Ground-state conditions on ⟨ZZ⟩ for the spin-1/2 XXZ model in a field on a planar tiling (3.5.3.5; 3.5.4.5), J = (1, 1, 1), Δ = 3, h = 10

Spins 1/2 with Pauli matrices X, Y, Z sit on an infinite planar tiling with the polygons (3.5.3.5; 3.5.4.5) around its vertices. Its 2D cell has ten sites (A1 to A8, B1, B2), and A3(1,0) is A3 shifted by (1,0) cells. Each cell's 20 bonds form three symmetry classes:
class 1, J₁ = 1: A1–A3(1,0), A1–A5, A2–A3, A2–A5(−1,0), A4–A6, A4–A8(0,−1), A6–A7(0,−1), A7–A8 (making squares)
class 2, J₂ = 1: A1–B1, A2–B1, A3–B2, A4–B2, A5–B2(1,1), A6–B1, A7–B2(1,1), A8–B1 (making four-arm stars)
class 3, J₃ = 1: A1–A6, A2–A8, A3–A4, A5–A7 (making dimers)
H = Σ J (XᵢXⱼ + YᵢYⱼ + Δ ZᵢZⱼ) − h Σ Zᵢ counts each bond once, with Δ = 3 and h = 10. Bound z₂, the mean of ⟨ZZ⟩ over the class-2 bonds, from both sides, for every periodic state that has the least energy per site, e.

Bounds and ranges are rounded outwards (lower ends down, upper ends up), and a tiny safety margin can shift even round values. Widths and percentages come from the printed numbers.

Let t₁, t₂, t₃ be the means of ⟨XX + YY⟩ over each class, z₁, z₂, z₃ those of ⟨ZZ⟩ over each class and m(A), m(B) those of ⟨Z⟩ over each letter's sites. Then e = 0.8 t₁ + 0.8 t₂ + 0.4 t₃ + 2.4 z₁ + 2.4 z₂ + 1.2 z₃ − 8m(A) − 2m(B). Averaged over spin rotations about z, a bond has ⟨XX⟩ = ⟨YY⟩ = t/2. A ground state is stationary, ⟨[H, O]⟩ = 0 for any local O. It is also stable, ⟨P†[H, P]⟩ ≥ 0, as no local operator P can lower its energy (Bratteli–Kishimoto–Robinson). Both conditions are linear in the state, so they survive averaging over symmetries.

Call A1 site 0 and its neighbours A5, A3(1,0), B1, A6 sites 1 to 4. Then
  [H, X₀]/2i = −10Y₀ + 3Y₀Z₁ + 3Y₀Z₂ + 3Y₀Z₃ + 3Y₀Z₄ − Z₀Y₁ − Z₀Y₂ − Z₀Y₃ − Z₀Y₄
  [H, Y₀]/2i = 10X₀ − 3X₀Z₁ − 3X₀Z₂ − 3X₀Z₃ − 3X₀Z₄ + Z₀X₁ + Z₀X₂ + Z₀X₃ + Z₀X₄
For P = aX₀ + ibY₀, stability reads a²(10m(A) − 6z₁ − 3z₂ − 3z₃ − t₁ − 0.5 t₂ − 0.5 t₃) + 2ab(−10 + 9m(A) + 3m(B)) + b²(10m(A) − 6z₁ − 3z₂ − 3z₃ − t₁ − 0.5 t₂ − 0.5 t₃) ≥ 0 for all real a and b. In particular a = ±b gives 38m(A) − 12z₁ − 6z₂ − 6z₃ − 2t₁ − t₂ − t₃ − 20 + 6m(B) ≥ 0 and 2m(A) − 12z₁ − 6z₂ − 6z₃ − 2t₁ − t₂ − t₃ + 20 − 6m(B) ≥ 0.
Stationarity of Y₀X₁, with equivalent strings merged and A2(1,0) as site 5, B2(1,1) as site 6 and A7 as site 7, is
  −3⟨X₀X₁Z₂⟩ − 3⟨X₀X₁Z₃⟩ − 3⟨X₀X₁Z₄⟩ + 3⟨Y₀Y₁Z₅⟩ + 3⟨Y₀Y₁Z₆⟩ + 3⟨Y₀Y₁Z₇⟩ − ⟨Y₀Z₁Y₆⟩ − ⟨Y₀Z₁Y₇⟩ + ⟨Z₀X₁X₃⟩ + ⟨Z₀X₁X₄⟩ = 0.

Any state bounds e from above. These repeat a unit along the given cell vectors, perhaps with commuting or disjoint gates on top, so that interval arithmetic can evaluate them on the infinite lattice.
optimized unit | repeated by | e ≤
ten unentangled spins | (1,0) (0,1) | −5.6 + 10⁻⁶
ten spins with 20 commuting gates exp(−iθSᶻSᶻ), one a bond, in local axes | (1,0) (0,1) | −5.8906
two 10-site clusters | (1,0) (0,2) | −5.8137
one 10-site cluster joined by two 4-site gates | (1,0) (0,1) | −5.9048

The matrix ⟨P†Q⟩ over any list of operators is positive semidefinite in every state. A ground state averaged over symmetries keeps its energy, so entries can be equated under translations and 8 point operations, and many vanish or coincide by spin symmetries and time reversal. Optimizing over the remaining entries, or moments, is a semidefinite program, whose dual certificate is verified in interval arithmetic. Lists are centred on A1 and B1, with 1 included, and reach is the sum of an operator's sites' distances from the centre, in bonds. This positivity uses X, Y, Z to reach 2 (42+39); H's own bond strings to reach 3 (45+42); other Pauli strings on bonds to reach 2 (30+36); products of spins two steps apart to reach 2 (126+108). Stability uses X, Y, Z to reach 1 (15+15); bond strings to reach 1 (36+36). The equations come from those short products O of two listed operators whose commutator needs no new moment. Each row minimizes and maximizes z₂, and also e where no trial energy is assumed.
row | constraints | moments | equations | z₂ | width, of the possible 2 | e | seconds for z₂
1 | positivity, and e at most the unentangled state's | 1485 | 0 | −0.662 to 0.542 | 60% | ≥ −6.2331 | 5
2 | positivity, and e at most the best trial state's | 1485 | 0 | −0.480 to 0.387 | 43% | ≥ −6.2331 | 6
3 | positivity and stationarity, with no trial state | 1485 | 24 | −0.991 to 1.000 | 99.6% | −6.2051 to 16.0001 | 5
4 | row 3, and stability for P on one site | 1485 | 24 | −0.791 to 0.827 | 81% | −6.2051 to −4.1666 | 5
5 | row 3, and stability for sums of one-site operators | 1485 | 24 | −0.758 to 0.744 | 75% | −6.2051 to −4.2481 | 6
6 | row 5, with bond strings in those sums | 1485 | 24 | −0.634 to 0.600 | 62% | −6.1806 to −4.6052 | 7
7 | row 6 without stationarity | 1485 | 0 | −0.660 to 0.601 | 63% | −6.1933 to −4.6051 | 7
8 | row 6, and e at most the best trial state's | 1485 | 24 | −0.443 to 0.369 | 41% | ≥ −6.1806 | 6
9 | row 8 with longer lists | 3460 | 120 | −0.407 to 0.350 | 38% | ≥ −6.1364 | 62

A row inherits any bound of a row whose constraints it includes, where that is tighter than its own solve gave. Row 9 takes X, Y, Z to reach 3 (81+75); three-spin products to reach 2 (162+162) for positivity and X, Y, Z to reach 2 (42+39) for stability. The trial energy alone (row 2) leaves a window of 0.867, stability and stationarity alone (row 6) leave 1.234, and together (row 8) they leave 0.812. With no wavefunction at all, the conditions prove e ≤ −4.6052, which is weaker than even the unentangled state.

The rows' certificates aren't printed. Row 9 gives the best lower bound on e, and a trial state the best upper one. So −6.1364 ≤ e ≤ −5.9048, which is 0.3048 to 0.5364 below the unentangled state's −5.6. Diagonalizing 10 sites with periods (1,0) (0,1) gives an uncertified −5.9315.
The result is −0.407 ≤ z₂ ≤ 0.350, from row 9. The unentangled state has 0.000, and the best trial state has −0.020. Row 8 also bounds other symmetry-averaged means:
mean | proved range
t₁ | −1.001 to −0.062
t₂ | −0.813 to −0.006
t₃ | −1.180 to 0.475
XX on A1–A8 (2 steps apart) | −0.408 to 0.427
XX on A1–A2(1,0) (2 steps apart) | −0.223 to 0.421
XX on A1–A3 (3 steps apart) | −0.609 to 0.575

At other fields, row 6 needs no trial state to give:
h | z₂ | e | width of e's range, relative to its lower end
4 | −0.904 to 0.277 | −4.8059 to −1.8328 | 62%
6 | −0.862 to 0.397 | −5.2043 to −2.4319 | 53%
8 | −0.708 to 0.510 | −5.6304 to −3.3499 | 41%
12 | −0.601 to 0.741 | −6.9784 to −6.1042 | 13%
14 | −0.008 to 1.000 | −8.2000 to −7.9999 | 2.4%
18 | 0.999 to 1.000 | −12.0004 to −11.9996 | 0.0067%